The best shape of cluster for the spinless t–V model on the kagome bilayer at n = 5/12

Spinless fermions move on an infinite two-dimensional lattice with sites A, B, C, D, E and F in each cell. Each cell's bonds, with the far end's cell offset in brackets, are of two types:
  α: A–B, A–C, B–C, D–E, D–F, E–F, B–A(1,0), E–D(1,0), C–A(0,1), F–D(0,1), B–C(1,−1), E–F(1,−1), with t = 1
  β (between the layers): A–D, B–E, C–F, with t = 1.5
Each site has five bonds.

  H = Σ_bonds [−t T_ij + V n_i n_j],

with T_ij = c†_i c_j + h.c. and n_i = c†_i c_i. Here V = 4. There are n = 5/12 fermions per site, or 5/2 per cell, and e is the ground-state energy per site.

Which of these clusters of eight sites gives the highest lower bound on e? Sites are named by position, so B10 is site B of cell (1,0).
  (a) A01 B01 E01 F01 B02 F10 A11 C11
  (b) A00 B00 C00 E00 B01 E01 A10 C10
  (c) A01 B01 C01 F01 B02 C10 A11 C11
  (d) A01 B01 C01 E01 A02 D02 C10 A11
  (e) A01 B01 C01 D01 A10 C10 D10 F10
  (f) A01 B01 C01 D01 E01 A02 F10 D11
  (g) A01 B01 C01 D01 E01 F01 C10 D11
  (h) A01 B01 C01 D01 E01 F01 C10 A11
  (i) A00 B00 C00 D00 E00 F00 A01 D01

Bounds are rounded outwards (lower ones down, upper ones up). Gaps come from the printed numbers.

Averaging a ground state over the lattice's symmetries keeps its energy and gives equivalent terms equal means. All sites are equivalent. So if a cluster operator h has the same total coefficient, for each type of term, as one cell of H − μ Σ n_i, then 6e − 2.5μ = ⟨h⟩, which is at least the lowest level λ of h over all sectors of particle number. Each bound has its own best μ, and a cluster's means refer to a mixture of the lowest states of h with the right density. A cell has twelve α bonds and three β bonds, so with the sites numbered as listed, equal weights are:
cluster | bonds | shape | weight of a bond (α, β) | of a site
(a) | α 12 27 34 36 58 78, β 23 | tree | 2, 3 | 3/4
(b) | α 12 13 23 27 58 78, β 24 56 | triangle, five dangling sites | 2, 3/2 | 3/4
(c) | α 12 13 23 26 27 58 67 78, β 34 | two triangles, three dangling sites | 3/2, 3 | 3/4
(d) | α 12 13 23 27 28 35 78, β 24 56 | two triangles, three dangling sites | 12/7, 3/2 | 3/4
(e) | α 12 13 23 26 56 78, β 14 57 68 | triangle, 4-ring, one dangling site | 2, 1 | 3/4
(f) | α 12 13 23 36 45 57 58 78, β 14 25 | two triangles, 4-ring, one dangling site | 3/2, 3/2 | 3/4
(g) | α 12 13 23 27 45 46 56 58, β 14 25 36 | two triangles, three 4-rings, two dangling sites | 3/2, 1 | 3/4
(h) | α 12 13 23 27 28 45 46 56 78, β 14 25 36 | three triangles, three 4-rings | 4/3, 1 | 3/4
(i) | α 12 13 23 37 45 46 56 68, β 14 25 36 78 | two triangles, four 4-rings | 3/2, 3/4 | 3/4

Upper bounds come from trial states. Uncorrelated sites, filled at random, have energy 125/72. A Hartree–Fock state in a doubled cell (densities that differ by up to 0.87 on equivalent sites) gives e ≤ 0.1961. Separate strips holding 13/15 of the bonds, in matrix-product states of bond dimension 120, give e ≤ 0.1752. A gap is the distance from a lower bound to 0.1752, relative to the energy 125/72 − 0.1752 ≈ 1.5609 gained over the uncorrelated sites.

Each bound is at its best μ. N lists the particle numbers in one optimal mixture, with uncertified probabilities.
cluster | equal weights | optimized weights | gap | N | seconds
(a) | −1.1721 | −0.9794 | 74% | 3 (0.67), 4 (0.33) | 0.2
(b) | −1.1933 | −0.4246 | 38% | 2 (0.102), 3 (0.566), 4 (0.263), 5 (0.032), 6 (0.036), others (0.001) | 0.5
(c) | −1.2714 | −0.5827 | 49% | 2 (0.075), 3 (0.518), 4 (0.406), others (0.001) | 0.3
(d) | −1.0871 | −0.2426 | 27% | 2 (0.30), 3 (0.20), 4 (0.43), 6 (0.07) | 0.3
(e) | −1.0586 | −0.4973 | 43% | 3 (0.67), 4 (0.33) | 0.3
(f) | −0.9569 | −0.3488 | 34% | 3 (0.67), 4 (0.33) | 0.4
(g) | −0.8032 | −0.2594 | 28% | 3 (0.67), 4 (0.33) | 0.1
(h) | −0.5771 | −0.1488 | 21% | 2 (0.03), 3 (0.68), 4 (0.21), 5 (0.08) | 0.3
(i) | −0.6942 | −0.2465 | 27% | 3 (0.67), 4 (0.33) | 0.2

Cluster (h) is best either way. Reweighting helps (d) most, by 0.8445.

The weights of (a), at μ = 3.55, round to
  h = −2.8 T_12 − 4.64 T_27 − 3.53(T_34 + T_36)/2 − 1.03 T_78 − 4.5 T_23 + 12.41 n_1 n_2 + 10.89 n_2 n_7 + 14.57(n_3 n_4 + n_3 n_6)/2 + 1.43 n_5 n_8 + 8.7 n_7 n_8 + 12 n_2 n_3 − 2.18 n_1 − 5.6 n_2 − 5.05 n_3 − 3.14(n_4 + n_6)/2 − 0.48 n_5 − 3.16 n_7 − 1.69 n_8.
With 0, 1, 2, … fermions the lowest levels are about 0.00, −12.03, −14.37, −14.753, −14.755, −13.98, −6.69, 5.58, 38.70. The proved minimum gives e ≥ [−14.7553 + 3.55 × 2.5]/6 ≥ −0.9801. A separate certificate, not shown, has less rounded coefficients, and its own minimum over all particle numbers gives −0.9794.

The weights of (d), at μ = 7.14, round to
  h = −2.96 T_12 − 0.09 T_13 − 2.92 T_23 − 5.91(T_27 + T_28)/2 − 0.09 T_35 − 0.03 T_78 − 4.5 T_24 + 9.55 n_1 n_2 + 5.14 n_1 n_3 + 9.63 n_2 n_3 + 18.68(n_2 n_7 + n_2 n_8)/2 − 0.02 n_3 n_5 + 5.02 n_7 n_8 + 11.93 n_2 n_4 + 0.07 n_5 n_6 − 6.24 n_1 − 15.36 n_2 − 6.25 n_3 − 2.69 n_4 − 0.01 n_5 − 0.02 n_6 − 12.27(n_7 + n_8)/2.
The levels are about 0.00, −19.25, −19.305, −19.304, −19.316, −19.294, −19.310, −19.25, 17.16. The proved minimum gives e ≥ [−19.3161 + 7.14 × 2.5]/6 ≥ −0.2444. A separate certificate with less rounded coefficients gives −0.2426.

For (h), at μ = 7.53, h is the sum over rows of the coefficient times the average of the operators.
operators | equal share | mean at equal shares (uncertified) | optimized coefficient, rounded
T_ij on α bonds, total −12:
  T_12, T_23 | 2/9 | 0.21 | −5.17
  T_13 | 1/9 | 0.65 | −0.39
  T_27, T_28 | 2/9 | 0.25 | −4.43
  T_45, T_56 | 2/9 | 0.59 | −1.58
  T_46 | 1/9 | 0.28 | −0.68
  T_78 | 1/9 | 0.96 | 0.25
T_ij on β bonds, total −4.5:
  T_14, T_36 | 2/3 | 0.30 | −2.05
  T_25 | 1/3 | 0.09 | −2.45
n_i n_j on α bonds, total 48:
  n_1 n_2, n_2 n_3 | 2/9 | 0.02 | 17.23
  n_1 n_3 | 1/9 | 0.16 | 5.12
  n_2 n_7, n_2 n_8 | 2/9 | 0.02 | 15.56
  n_4 n_5, n_5 n_6 | 2/9 | 0.08 | 2.3
  n_4 n_6 | 1/9 | 0.02 | 2.01
  n_7 n_8 | 1/9 | 0.00 | 5.78
n_i n_j on β bonds, total 12:
  n_1 n_4, n_3 n_6 | 2/3 | 0.06 | 3.06
  n_2 n_5 | 1/3 | 0.03 | 8.94
n_i, total −45.18:
  n_1, n_3 | 1/4 | 0.56 | −11.7
  n_2 | 1/8 | 0.07 | −14.64
  n_4, n_6 | 1/4 | 0.27 | −3.14
  n_5 | 1/8 | 0.63 | −3.88
  n_7, n_8 | 1/4 | 0.48 | −11.82
The levels are about 0.00, −17.18, −19.715, −19.721, −19.724, −19.712, −17.91, −13.72, 14.82. The proved minimum gives e ≥ [−19.7240 + 7.53 × 2.5]/6 ≥ −0.1499. A separate certificate with less rounded coefficients gives −0.1488. Equal weights let ⟨T_78⟩ exceed ⟨T_12⟩ by 0.75, and the optimum brings both to about 0.39.

The gap 0.3240 of (h) splits among the terms of H by the difference of their uncertified means:
term | coefficient per site | mean in the bound | in the best trial state | part of the gap
T_ij on α bonds | −2 | 0.3941 | 0.2537 | 0.281
T_ij on β bonds | −0.75 | 0.2979 | 0.2791 | 0.014
n_i n_j on α bonds | 8 | 0.0925 | 0.1010 | 0.068
n_i n_j on β bonds | 2 | 0.0614 | 0.0421 | −0.039

Two shapes can share H, each adding its own λ. Pairing (h) with (a), (b), (c), (d), (e), (f), (g) or (i) gains nothing at this precision.

Result: −0.1488 ≤ e ≤ 0.1752, a gap of 21%. The lower bound comes from the separate certificate for cluster (h). The best mean-field energy found, 0.1961, is too high by 0.0209 to 0.3449.

With V tripled, the optimized bounds become (a) −0.7216, (b) 1.0438, (c) 0.8835, (d) 1.2495, (e) 0.9993, (f) 1.1835, (g) 1.2834, (h) 1.3619 and (i) 1.2907, so the lead is unchanged.